Branching on symmetry in a 2-RDM bound: 9 electrons in 7 orbitals of ON···H···H with H1 1.76 Å from N and 0.82 Å from H4

The reacting complex ON···H···H, with H1 1.76 Å from N and 0.82 Å from H4, in a straight line. It lies in the xy plane. Bond lengths in Å: N–O 1.20. We keep 9 electrons in 7 localized ROHF/6-31G* orbitals of the doublet, and freeze the other 8. Filled in the mean field: 1 = sp(N), 2 = π(N–O), 3 = πz(N–O), 4 = σ(H1–H4). Half filled: 5 = π*(N–O). Empty: 6 = πz*(N–O), 7 = σ*(H1–H4).

H = Σ h_pq E_pq + ½ Σ (pq|rs)(E_pq E_rs − δ_qr E_ps), where E_pq = a_p†a_q + b_p†b_q, and a and b annihilate up and down electrons. Our bounds are for this finite model, defined by these rounded integrals, with h_pq = h_qp, (pq|rs) = (qp|rs) = (rs|pq) and all others zero. Repulsion integrals under 15 were replaced by their mean field. All energies are in millihartree.
h11 = −4284, h22 = −4084, h33 = −4084, h44 = −2803, h55 = −3900, h66 = −3921, h77 = −2228, h12 = −36, h14 = −64, h15 = −79, h17 = 168, h24 = −100, h25 = −144, h27 = 114, h36 = −108, h45 = −237, h47 = −279, h57 = 235
(11|11) = 767, (11|22) = 398, (11|33) = 431, (11|44) = 263, (11|55) = 591, (11|66) = 573, (11|77) = 294, (22|22) = 657, (22|33) = 573, (22|44) = 206, (22|55) = 512, (22|66) = 524, (22|77) = 221, (33|33) = 602, (33|44) = 205, (33|55) = 490, (33|66) = 563, (33|77) = 220, (44|44) = 622, (44|55) = 251, (44|66) = 224, (44|77) = 610, (55|55) = 596, (55|66) = 553, (55|77) = 277, (66|66) = 619, (66|77) = 247, (77|77) = 639
(12|12) = 21, (13|13) = 32, (15|15) = 95, (16|16) = 85, (23|23) = 25, (25|25) = 139, (26|26) = 16, (36|36) = 176, (47|47) = 163, (56|56) = 25, (57|57) = 21
(11|17) = −62, (11|24) = 21, (11|25) = 138, (11|27) = −32, (11|36) = 158, (11|45) = 49, (11|47) = 50, (11|57) = −64, (22|17) = −21, (22|25) = −104, (22|36) = −98, (22|45) = 34, (22|47) = 31, (22|57) = −45, (33|17) = −26, (33|25) = −56, (33|27) = −15, (33|36) = −74, (33|45) = 33, (33|47) = 31, (33|57) = −45, (44|12) = 18, (44|15) = 40, (44|17) = 21, (44|25) = 32, (44|36) = 27, (44|45) = −39, (44|47) = 16, (44|57) = 42, (55|17) = −40, (55|24) = 17, (55|25) = 63, (55|27) = −28, (55|36) = 59, (55|45) = 45, (55|47) = 40, (55|57) = −63, (66|17) = −43, (66|25) = 22, (66|27) = −24, (66|36) = 34, (66|45) = 41, (66|47) = 37, (66|57) = −58, (77|12) = 20, (77|15) = 45, (77|17) = 19, (77|25) = 41, (77|36) = 35, (77|45) = −32, (77|47) = 23, (77|57) = 40
(12|15) = 43, (13|16) = 51, (14|47) = 16, (17|36) = −17, (23|56) = 17, (25|27) = −15, (25|36) = 128, (25|57) = −15, (36|57) = −15, (45|47) = 25, (47|57) = −18

We want a narrow window on the energy E of the lowest doublet. Does symmetry help more than further positivity conditions? The variational 2-RDM (two-electron reduced density matrix) lower bound, or bootstrap, is a semidefinite program. Its unknowns are the one- and two-body moments (expectation values), and it minimizes ⟨H⟩ under conditions that the true state meets. The moments that it finds, the minimizer, need not be those of any state. They can be taken real, and averaged over spin rotations and the changes of orbitals' signs that leave H unchanged. For an open shell, averaging over rotations makes the program smaller but the bound weaker. We start with the sum rules ⟨N⟩ = 9, ⟨E_pq N⟩ = 9⟨E_pq⟩ and ⟨S²⟩ = ¾, and with ⟨O†O⟩ ≥ 0 for every O that removes two electrons (the P condition), adds two (Q) or moves one (G). Our plan from the start is to branch on a symmetry. In the first step we compare that with some cheap conditions, and then we set a target for the gap. At each later step we try further conditions, going on to larger ones, up to a limit, if none gains much. We shortlist them by their results, and from that list keep the cheapest that meets the target, or else the cheapest that gains at least two thirds as much as the best.

For orbital 1, say, α1 = a1†a1, β1 = b1†b1, α1′ = 1 − α1, n1 = E11, m1 = 2 − n1, q1 = n1 − 1, S1 is its spin, and z1, s1 and d1 project on zero, single and double occupation. A configuration lists the number of electrons in each orbital. The upper bound comes from a trial state, here the lowest doublet eigenvector, at −20249.766. Its main configurations, with their weights rounded down, are 2222100 91.6%, 2202120 2.9%, 2112210 2.7%, 2220102 1.1%, 0222120 0.40%, 2122200 0.31%. Numbers are computed in floating point unless they are called proved. Proved bounds are rounded outwards. Unproved energies and gains can be off by 1 in their last digit, as we round them so that they add up. Working uses the printed numbers, an expectation value given without working uses the unrounded moments, and a 0 may be a small number rounded.

Step 1. P, Q and G give −20262.185, which leaves a gap of 12.419. We show a few of the moments, rounded, in units of 10⁻³. We mostly pick ones that differ a lot from the trial state's, or that a test below depends on.
moment | meaning | trial state | minimizer
n6 | electrons in πz*(N–O) | 104 | 387
q5 | excess electrons in π*(N–O) | 35 | −204
s5 | π*(N–O) singly occupied | 964 | 730
S4·S5 | spin correlation of σ(H1–H4) and π*(N–O) | 0 | −21
S5·S7 | spin correlation of π*(N–O) and σ*(H1–H4) | 0 | −10
E52 | an electron from π(N–O) to π*(N–O) | 42 | 86
E52² | a pair from π(N–O) to π*(N–O) | 0 | −114
Against the trial state, the minimizer changes the terms of H that move no electrons by +25.39. Among the others, it saves most on moving a pair from π(N–O) to π*(N–O) (−15.82), then an electron from π(N–O) to π*(N–O) (−13.92).

To find the numbered tests, we scan thousands of simple inequalities at the minimizer, and pick a few that it breaks, favouring short ones with a large estimated gain.

(1) An odd number of electrons in π*(N–O) leaves a net spin. With Y = q5 and T = 2 S4 + S5 + 2 S7, Y + 2Tz is odd, so its square is at least 1, and averaging over rotations gives 3Y² + 4T² ≥ 3.
⟨Y²⟩ = ⟨1 − s5⟩ = 1000 − 730 = 270
⟨T²⟩ = ⟨3 s4 + ¾ s5 + 3 s7 + 4 S4·S5 + 8 S4·S7 + 4 S5·S7⟩ = 3(4) + ¾(730) + 3(1) + 4(−21) + 8(0) + 4(−10) = 438.5
⟨3Y² + 4T² − 3⟩ = 3(270) + 4(438.5) − 3000 = −436, which is impossible. The trial state gives 22.1.

Erdahl's T1 condition is ⟨O†O + OO†⟩ ≥ 0 for any sum O of products of three annihilators. The three-body terms cancel. T2 is like T1, but for products of a creator followed by two annihilators. T2′ extends T2 by letting each of its two squares add its own single annihilators, on any of the same orbitals, to O. Braces limit O to some orbitals. Three sets in braces give the orbitals for each of O's three factors. Doublet or quartet limits O to that spin. We can ask that a few orbitals have a positive reduced density matrix, with only the electron numbers and spins that the other orbitals can complete. Its higher moments are new unknowns, shared with any other condition on those orbitals.
A condition's cost is its number of Lagrange multipliers: one for an equation or inequality, and r(r + 1)/2 for each spin block with r rows, which makes 3724 for P, Q and G. Its least eigenvalue is that of its matrix at the current minimizer, in the moments' units, with a row for each distinct product of operators. Its gain is the rise in the bound when we add it and solve again. A density matrix has a row for each allowed state. Higher moments are chosen to make the least eigenvalue as large as possible, even where kept conditions share them.
To search for good orbitals for a type of condition, we estimate the gains of many choices, solve with up to three of the most promising, and list the best. Other candidates may just take the orbitals of a numbered test. In all we solve with 10 conditions, and list 6.
condition | cost | least eigenvalue | gain
(1) alone | 1 | – | 1.032
T2 on {4,5,6,7}†{4}{7} | 46 | −11 | 2.331
density matrix of {4,5,7} | 104 | −0.81 | 1.456
T2′ on {4,5,6,7}†{4}{7} | 146 | −11 | 2.333
quartet T1 on {2,3,4,5,6,7} | 210 | −8.9 | 2.322
T2′ on {4,5,7} | 606 | −13 | 1.219

Now consider symmetry. Every term of H changes the number of electrons in {3,6} by an even amount, so an eigenstate can be taken to have a definite parity there, which is that of the number of singly occupied orbitals.
{3,6} is even in the trial state, which requires s3 − s6 = 0. The minimizer has ⟨s3 − s6⟩ = 25 − 315 = −290, which shows that it mixes in the other parity.

We can add the density matrix of such a set with both parities, or branch: solve once with only its even states and once with only its odd ones, and take the lower of the two bounds.
orbitals | both parities | even | odd | gain
{3,6} | −20262.146 | −20258.168 | −20245.889 | 4.017
As planned, we branch on {3,6}, which gains more than the best of the conditions above, though we put a low cap on their cost. The density matrix with both parities already gives 0.039 of that gain. Adding all of T1 instead would gain 5.994 at a cost of 6958. The odd branch is already above the trial state, so only the even one needs more work, and its gap is 8.402. We set a target of 1.5. From now on, a density matrix keeps only the states that can occur in that branch.

Step 2. The unit is now 10⁻⁴.
moment | meaning | trial state | minimizer
d6 | πz*(N–O) doubly occupied | 374 | 580
s5 | π*(N–O) singly occupied | 9639 | 9041
S5·S6 | spin correlation of π*(N–O) and πz*(N–O) | 0 | 253
E61² | a pair from sp(N) to πz*(N–O) | −1263 | −1600
E62E53 | electrons from π(N–O) to πz*(N–O) and from πz(N–O) to π*(N–O) | 1100 | 1298

The negative eigenvalues of the whole T1 matrix, over spin orbitals, add up to −2350 in those units, with most weight on products of the orbitals 356 (20%), 347 (10%), 256 (9%) and 366 (7%). Those of T2 add up to −9298, led by 6†56 (6%), 4†17 (5%), 6†17 (5%) and 6†47 (4%).

(2) W = S3·S6 − S5·S6 vanishes unless πz*(N–O) has an unpaired electron. If only orbital 3 has one too, W ≥ −¾, and if only 5 has, W ≥ −¼. If both have, W is 0 in the quartet and ±½√3 in the doublets. So, rounding down, W ≥ −⅞ s6.
⟨⅞ s6 + S3·S6 − S5·S6⟩ = ⅞(326) + (−238) − 253 ≈ −206, which is impossible. The trial state gives 37. Mixing in 206/243 ≈ 85% of the trial state would repair it, so alone it can close at most that much of the gap.

(3) An odd number of electrons in π*(N–O) leaves a net spin. With Y = q5 and T = 2 S3 − S5 + 2 S6, Y + 2Tz is odd, so 3Y² + 4T² ≥ 3.
⟨Y²⟩ = ⟨1 − s5⟩ = 10000 − 9041 = 959
⟨T²⟩ = ⟨3 s3 + ¾ s5 + 3 s6 − 4 S3·S5 + 8 S3·S6 − 4 S5·S6⟩ = 3(326) + ¾(9041) + 3(326) − 4(−5) + 8(−238) − 4(253) ≈ 5841
⟨3Y² + 4T² − 3⟩ = 3(959) + 4(5841) − 30000 = −3759, which is impossible. The trial state gives 5.5.

A triangle inequality says that the probabilities of an occupation pattern on three spin orbitals and of its opposite have a nonnegative sum.
We solve with 13 conditions, and list 9.
condition | cost | least eigenvalue | gain
(2) alone | 1 | – | 0.454
doublet T1 on {3,5}{5,6}{5,6} | 21 | −224 | 0.762
density matrix of {3,5,6} | 36 | −54 | 1.530
(3) for every choice of orbitals | 105 | – | 0.739
T2′ on {4,5,6,7}†{4}{7} | 146 | −32 | 0.553
density matrices of {1,5,6}, {2,5,6}, {3,5,6} and {5,6,7} | 339 | −54 | 1.905
T2 on {3,6}†{3,6}{2,5,7} | 378 | −254 | 1.471
T2 on {3,5,6} | 423 | −275 | 1.406
all triangle inequalities | 728 | −98 | 0.715
We keep the density matrix of {3,5,6}, and the gap falls to 6.872.

Step 3.
moment | meaning | trial state | minimizer
z1 | sp(N) empty | 46 | 79
m1n7 | holes in sp(N) times electrons in σ*(H1–H4) | 7 | 284
n6n7 | electrons in πz*(N–O) times electrons in σ*(H1–H4) | 33 | 436
S1·S5 | spin correlation of sp(N) and π*(N–O) | 0 | 18
E52E63 | electrons from π(N–O) to π*(N–O) and from πz(N–O) to πz*(N–O) | −2271 | −2508

The negative eigenvalues of T1 add up to −997, led by 347 (19%), 457 (14%), 247 (13%) and 177 (12%). Those of T2 add up to −7485, led by 4†17 (6%), 6†47 (5%), 6†17 (4%) and 7†57 (3%).

(4) The spin of π*(N–O) can couple to sp(N) only while that holds one electron, and S1·S5 is −¾ in a singlet and ¼ in a triplet. So S1·S5 ≤ ¼ s1.
⟨¼ s1 − S1·S5⟩ = ¼(5) − 18 = −16.75, which is impossible. The trial state gives 1.1.

We solve with 14 conditions, and list 8.
condition | cost | least eigenvalue | gain
(4) alone | 1 | – | 0.097
(4) for every choice of orbitals | 42 | – | 0.170
T2 on {1,2,4,5,6}†{4}{2,7} | 265 | −34 | 0.863
density matrices of {1,5,6}, {2,5,6}, {3,5,6} and {5,6,7} | 339 | −2.3 | 0.375
doublet T1 on {1,7}{4,7}{2,3,4,5,7} | 378 | −55 | 0.993
density matrices of {1,4,7}, {1,6,7}, {2,5,7} and {4,6,7} | 410 | −9.0 | 2.022
T2 on {2,5,7} | 423 | −47 | 0.527
all triangle inequalities | 728 | −30 | 0.431
We keep the density matrices of {1,4,7}, {1,6,7}, {2,5,7} and {4,6,7}, and the gap falls to 4.850.

Step 4.
moment | meaning | trial state | minimizer
n6 | electrons in πz*(N–O) | 1043 | 1178
z1 | sp(N) empty | 46 | 67
n6n7 | electrons in πz*(N–O) times electrons in σ*(H1–H4) | 33 | 132
S1·S5 | spin correlation of sp(N) and π*(N–O) | 0 | 20
E52E63 | electrons from π(N–O) to π*(N–O) and from πz(N–O) to πz*(N–O) | −2271 | −2453
Against the trial state, the minimizer changes the terms of H that move no electrons by +9.20. Among the others, it saves most on moving two electrons from π(N–O) and πz(N–O) to π*(N–O) and πz*(N–O) (−4.66), then a pair from sp(N) to πz*(N–O) (−1.91).

The negative eigenvalues of T1 add up to −401, led by 347 (18%), 247 (14%), 457 (11%) and 366 (8%). Those of T2 add up to −2892, led by 5†47 (5%), 6†47 (5%), 3†36 (3%) and 4†45 (3%).

(5) W = 3 S1·S7 − 2 S1·S5 vanishes unless sp(N) has an unpaired electron. If only orbital 7 has one too, W ≥ −9/4, and if only 5 has, W ≥ −½. If both have, W is ¼ in the quartet and −¼ ± ½√19 in the doublets. So, rounding down, W ≥ −(5/2) s1.
⟨(5/2) s1 + 3 S1·S7 − 2 S1·S5⟩ = (5/2)(14) + 3(−9) − 2(20) = −32, which is impossible. The trial state gives 3.

(6) This tests the spins and occupations of sp(N) and π*(N–O) with the T2′ operators u = a1E15, v = m1a5 and w = E45a1, writing (u,v) for ⟨u†v + vu†⟩.
(u,u) = ⟨m1 − z1 − 2 S1·S5⟩ = 148 − 67 − 2(20) = 41
(v,v) = ⟨m1 + 2 z1⟩ = 148 + 2(67) = 282
(w,w) = ⟨½ m1 + ½ m4 − ½ m1m4 − ½ m1q5 + ½ m4q5 − 2 S4·S5⟩ = ½(148) + ½(299) − ½(36) − ½(59) + ½(3) − 2(−18) = 213.5
(u,v) = ⟨½ m1 + z1⟩ = ½(148) + 67 = 141
(u,w) = ⟨½ E41m1 + E51E45⟩ = ½(12) + (−47) = −41
(v,w) = ⟨−½ E41m1 + ½ E51E45⟩ = −½(12) + ½(−47) = −29.5
For O = 8u − 4v + w, (O,O) = 64(41) + 16(282) + 213.5 − 64(141) + 16(−41) − 8(−29.5) = −2094.5, which is impossible. The trial state gives 357.

We solve with 20 conditions, and list 11.
condition | cost | least eigenvalue | gain
(5) alone | 1 | – | 0.080
(6) with any coefficients | 6 | −26 | 0.091
T2 on {1,5} | 39 | −20 | 0.072
density matrices of {1,4,5} and {1,5,7} | 208 | −2.3 | 0.177
doublet T1 on {7}{3,4,5}{1,2,3,4,7} | 276 | −15 | 0.227
T2′ on {1,5,7} | 606 | −23 | 0.109
all triangle inequalities | 728 | −8.9 | 0.054
T2 on {1,2,4,5}†{4}{1,2,4,5,7} | 802 | −25 | 0.326
T1 on {1,2,4,5,7} | 875 | −18 | 0.471
density matrices of {1,2,5,7} and {1,4,5,7} | 1694 | −0.92 | 1.745
quartet T2 on {1,2,4,5,6,7}†{1,4,6,7}{3,4,6,7} | 1830 | −18 | 0.248
We keep the density matrices of {1,2,5,7} and {1,4,5,7}, and the gap falls to 3.105.

Step 5.
moment | meaning | trial state | minimizer
s5 | π*(N–O) singly occupied | 9639 | 9584
m4n7 | holes in σ(H1–H4) times electrons in σ*(H1–H4) | 532 | 562
n6n7 | electrons in πz*(N–O) times electrons in σ*(H1–H4) | 33 | 94
S2·S5 | spin correlation of π(N–O) and π*(N–O) | 0 | −16
E52E63 | electrons from π(N–O) to π*(N–O) and from πz(N–O) to πz*(N–O) | −2271 | −2420

The negative eigenvalues of T1 add up to −304, led by 347 (17%), 366 (14%), 457 (13%) and 266 (9%). Those of T2 add up to −1735, led by 6†47 (6%), 3†36 (5%), 6†36 (5%) and 3†26 (3%).

(7) This tests the amplitude for moving two electrons from πz(N–O) and σ*(H1–H4) to π*(N–O) and πz*(N–O) with the T2 operators u = b6†a4b7, v = b4†b3a4, w = b3†a4b5 and x = b6†a5b7.
(u,u) = ⟨α4β6′β7 + α4′β6β7′⟩ = ⟨½ n7 + ¼ m4n6 − ¼ m4n7 − ¼ n6n7 + ⅓ S4·S6 − ⅓ S4·S7 − ⅓ S6·S7⟩ = 2
(v,v) = ⟨β3α4β4′ + β3′α4′β4⟩ = ⟨½ m4 − z4 − ⅔ S3·S4⟩ = 5
(w,w) = ⟨β3′α4β5 + β3α4′β5′⟩ = ⟨¼ m3 + ¼ m4 − ¼ m3m4 + ¼ m3q5 − ¼ m4q5 + ⅓ S3·S4 − ⅓ S3·S5 − ⅓ S4·S5⟩ = 395
(x,x) = ⟨α5β6′β7 + α5′β6β7′⟩ = ⟨¼ n6 + ¼ n7 − ¼ q5n6 + ¼ q5n7 − ¼ n6n7 + ⅓ S5·S6 − ⅓ S5·S7 − ⅓ S6·S7⟩ = 248
(u,v) = ⟨−b4†b7†b6b3⟩ = ⟨−⅙ E43E76 + ⅙ E73E46⟩ = 2
(u,w) = ⟨b5†b6†b7b3⟩ = ⟨⅙ E53E67 − ⅙ E63E57⟩ = 41
(u,x) = ⟨−a5†a4β6 + a5†a4β7⟩ = ⟨−⅓ E54n6 + ⅓ E54n7 − ⅙ E64E56 + ⅙ E74E57⟩ = 29
(v,w) = 0
(v,x) = 0
(w,x) = 0
For O = 13u − 2v − w − x, (O,O) = 169(2) + 4(5) + 395 + 248 − 52(2) − 26(41) − 26(29) + 4(0) + 4(0) + 2(0) = −923, which is impossible. The trial state gives 747. So alone it can close at most 923/1670 ≈ 55% of the gap.

(8) This tests the amplitude for moving two electrons from πz(N–O) and σ*(H1–H4) to π*(N–O) and πz*(N–O) with the T2 operators u = E67a4, v = E35a4 and w = E67a5.
(u,u) = ⟨n7 + ½ m4n6 − ½ m4n7 − ½ n6n7 − 2 S6·S7⟩ = 302 + ½(57) − ½(562) − ½(94) − 2(0) = 2.5
(v,v) = ⟨½ m3 + ½ m4 − ½ m3m4 + ½ m3q5 − ½ m4q5 − 2 S3·S5⟩ = ½(991) + ½(294) − ½(32) + ½(350) − ½(26) − 2(1) = 786.5
(w,w) = ⟨½ n6 + ½ n7 − ½ q5n6 + ½ q5n7 − ½ n6n7 − 2 S6·S7⟩ = ½(1113) + ½(302) − ½(354) + ½(19) − ½(94) − 2(0) = 493
(u,v) = ⟨E53E67⟩ = 96
(u,w) = ⟨−½ E54n6 + ½ E54n7⟩ = −½(−66) + ½(45) = 55.5
(v,w) = ⟨−½ E34E76⟩ = −½(1) = −0.5
For O = 12u − v − w, (O,O) = 144(2.5) + 786.5 + 493 − 24(96) − 24(55.5) + 2(−0.5) = −1997.5, which is impossible. The trial state gives 1381. So alone it can close at most 1997.5/3378.5 ≈ 59% of the gap.

We solve with 21 conditions, and list 12. From a long list like this one we also drop some at random, but never the best of all.
condition | cost | least eigenvalue | gain
(7) alone | 1 | – | 0.044
(8) alone | 1 | – | 0.016
(7) with any coefficients | 10 | −6.0 | 0.045
density matrices of {1,3,6}, {2,3,6}, {2,4,5} and {2,4,7} | 280 | −2.7 | 0.343
all triangle inequalities | 728 | 0.15 | 0.000
T2 on {2,3,5,6} | 2380 | −49 | 0.310
T1 on {3,6}{1,2,3,4,5,7}{1,2,4,5,6,7} | 2953 | −37 | 0.306
T2 on {1,2,3,5,6,7}†{3,6}{1,2,3,5,6} | 5559 | −35 | 0.701
all of T1 | 6958 | −37 | 0.467
T2 on {1,2,3,5,6} | 9150 | −51 | 0.805
T2′ on {1,2,3,5,6} | 10455 | −67 | 0.969
T2′ on {1,2,3,4,5,6,7}†{2,3,4,6}{3,4,5,6,7} | 31647 | −60 | 1.641
We keep T2′ on {1,2,3,4,5,6,7}†{2,3,4,6}{3,4,5,6,7}, and the gap falls to 1.464.

That meets the target. Without branching, the same additions and the density matrix of {3,6} with both parities would leave 2.566. For comparison, the even branch would leave 5.312 with all of T1 at a cost of 6958, or 0.360 with all of T2′ at a cost of 74781.

For the member of the multiplet with Sz = S, which S₊ annihilates, instead of the average over rotations, P, Q and G alone would cost 10675 and leave an energy gap of 5.064.

For the conditions that we kept, the Lagrange multipliers write H as a constant plus terms with nonnegative expectation values (a sum-of-squares certificate, too long to print). Rounding them and the trial state, checking in exact arithmetic and rounding the result outwards proves that the odd branch is at least −20245.889, and that −20251.231 ≤ E ≤ −20249.765.
Evaluating the certificate in the trial state shows where the remaining gap is, rounded so as to add up: 0.009 in P, 0.154 in Q, 0.482 in G, 0.034 in the density matrix of {3,5,6}, 0.005 in the density matrices of {1,4,7}, {1,6,7}, {2,5,7} and {4,6,7}, 0.179 in the density matrices of {1,2,5,7} and {1,4,5,7} and 0.601 in T2′ on {1,2,3,4,5,6,7}†{2,3,4,6}{3,4,5,6,7}. The other condition has under 0.001.